Contact forces on a line: energy bounds for ABCD with masses 1 : 1 : 2 : 2

Particles on a continuous line, at zero total momentum, have H = Σpᵢ²/2mᵢ − Σgᵢⱼ δ(xᵢ − xⱼ), with ħ = 1, masses m_A = 1, m_B = 1, m_C = 2 and m_D = 2, and couplings g_AB = 3, g_AC = 3, g_AD = 3, g_BC = 2, g_BD = 2 and g_CD = 2. Bound the bottom E of the spectrum of ABCD, and test its stability.

Bounds given as decimals are rounded outwards (lower ones down, upper ones up), and decimal values of ε down. Percentages come from the printed numbers.

Pairs. If the kinetic energy is shared out as Σaᵢⱼpᵢⱼ², with pᵢⱼ conjugate to xᵢ − xⱼ, each attractive pair contributes at least −g²/4a. With μ the reduced mass, the naive a = 1/(6μ) drops the pairs' overall motion, and Hall and Post's a = (mᵢ + mⱼ)/(2μΣm) does not. Their optimized version also mixes spectators' momenta into each pᵢⱼ (particles are numbered alphabetically). Percentages are gaps to the best upper bound, relative to its size.
The attractive pairs AB, AC, AD, BC, BD and CD get a = (1/3, 1/4, 1/4, 1/4, 1/4, 1/6) and E ≥ −27/4 − 9 − 9 − 4 − 4 − 6 = −155/4 (81%), or a = (1/3, 3/8, 3/8, 3/8, 3/8, 1/3) and E ≥ −27/4 − 6 − 6 − 8/3 − 8/3 − 3 = −325/12 (27%). With p₁₂ = (p₁ − p₂)/2 + (1/11)(p₃ + p₄), p₁₃ = (p₁ − p₃)/2 − (1/16)(p₂ + p₄), p₁₄ = (p₁ − p₄)/2 − (1/16)(p₂ + p₃), p₂₃ = (p₂ − p₃)/2 − (3/20)(p₁ + p₄), p₂₄ = (p₂ − p₄)/2 − (3/20)(p₁ + p₃) and p₃₄ = (p₃ − p₄)/2, the shares can be a = (0.4645, 0.4327, 0.4327, 0.3095, 0.3095, 0.2584), rounded down, and E ≥ −25.58 (20%).

Orderings. Cut space into the orderings of the particles, and split each contact's g into shares y and y′ for the two orderings that meet there. In one ordering, give the particles numbers u that step up by y from left to right. Completing the squares |∂ᵢΨ + 2mᵢuᵢΨ|², with Σmu shifted to 0, absorbs those shares and leaves the energy ε = −2[Σmu² − (Σmu)²/Σm], so E ≥ min ε. One choice is y = g/2. Another is Barta's, 2mᵢuᵢ = −∂ᵢ ln ψ for ψ = exp(−Σκᵢⱼ|xᵢ − xⱼ|) with κ = μg, and then ε is ψ's local energy. Mirror images are counted together.
Here κ = 3/2 (AB), 2 (AC), 2 (AD), 4/3 (BC), 4/3 (BD) and 2 (CD).
ordering | ε for y = g/2 | 2mu from ψ | its ε
ABCD | −71/4 | −11/2, −7/6, 4/3, 16/3 | −841/36
ABDC | −71/4 | −11/2, −7/6, 4/3, 16/3 | −841/36
ACBD | −221/12 | −11/2, −4/3, 3/2, 16/3 | −857/36
ACDB | −173/12 | −11/2, −4/3, 8/3, 25/6 | −937/36
ADBC | −221/12 | −11/2, −4/3, 3/2, 16/3 | −857/36
ADCB | −173/12 | −11/2, −4/3, 8/3, 25/6 | −937/36
BACD | −293/12 | −25/6, −5/2, 4/3, 16/3 | −697/36
BADC | −293/12 | −25/6, −5/2, 4/3, 16/3 | −697/36
BCAD | −341/12 | −25/6, −8/3, 3/2, 16/3 | −673/36
BDAC | −341/12 | −25/6, −8/3, 3/2, 16/3 | −673/36
CABD | −413/12 | −16/3, −3/2, 3/2, 16/3 | −593/36
CBAD | −413/12 | −16/3, −3/2, 3/2, 16/3 | −593/36
Halving is limited by CABD, where u = (0, 3/2, 3, 4) and E ≥ −2[173/4 − (25/2)²/6] = −413/12 (61%). Barta's choice is limited by ACDB, and gives E ≥ −937/36 (22%).

Best shares. Maximizing min ε, with y + y′ ≥ g at each contact, is a convex problem, whose solution is rounded here. The last column compares its multipliers with the orderings' probabilities in the best one-term trial state, each rounded so that they add up to 1.
ordering | y | ε | probability
ABCD | 1.961, 0.939, 1 | −21.46 | 0.079 / 0.076
ABDC | 1.961, 0.939, 1 | −21.46 | 0.079 / 0.076
ACBD | 2.084, 1.061, 0.717 | −21.45 | 0.076 / 0.073
ACDB | 2.079, 1, 1.283 | −21.45 | 0.108 / 0.098
ADBC | 2.084, 1.061, 0.717 | −21.45 | 0.076 / 0.073
ADCB | 2.079, 1, 1.283 | −21.45 | 0.108 / 0.098
BACD | 1.039, 1.605, 1 | −21.45 | 0.091 / 0.094
BADC | 1.039, 1.605, 1 | −21.45 | 0.091 / 0.094
BCAD | 1.321, 1.395, 0.921 | −21.46 | 0.086 / 0.091
BDAC | 1.321, 1.395, 0.921 | −21.46 | 0.086 / 0.091
CABD | 0.916, 1.5, 0.679 | −21.45 | 0.060 / 0.068
CBAD | 0.679, 1.5, 0.916 | −21.45 | 0.060 / 0.068
So E ≥ −21.46, and with six decimals in y, E ≥ −21.450 (0.37%, 0.1 s).

Upper bounds. The state exp(−Σ c × gap between neighbours) is continuous if each rate c depends only on the two groups that the gap separates, and an ordering then has weight Π1/c, as does its mirror image.
Barta's ψ has c = 11/2 (A|BCD), 25/6 (B|ACD), 16/3 (C|ABD), 16/3 (D|ABC), 20/3 (AB|CD), 41/6 (AC|BD) and 41/6 (AD|BC), and the weighted mean of its ε gives E ≤ −21.24. Rates (5.2, 4.2, 5.6, 5.6, 6.7, 6.9, 6.9) give −21.334, and a sum of six such terms gives −21.371 (3.8 s).

Result. The same method bounds the fragments, whose energies are the break-up thresholds. For the whole cluster, −21.450 ≤ E ≤ −21.371. The thresholds obey E(ACD) ≥ −10.763, E(ABC) ≥ −8.716, E(ABD) ≥ −8.716 and E(BCD) ≥ −6.199, and the rest are no lower than the last, so ABCD is stable by at least 10.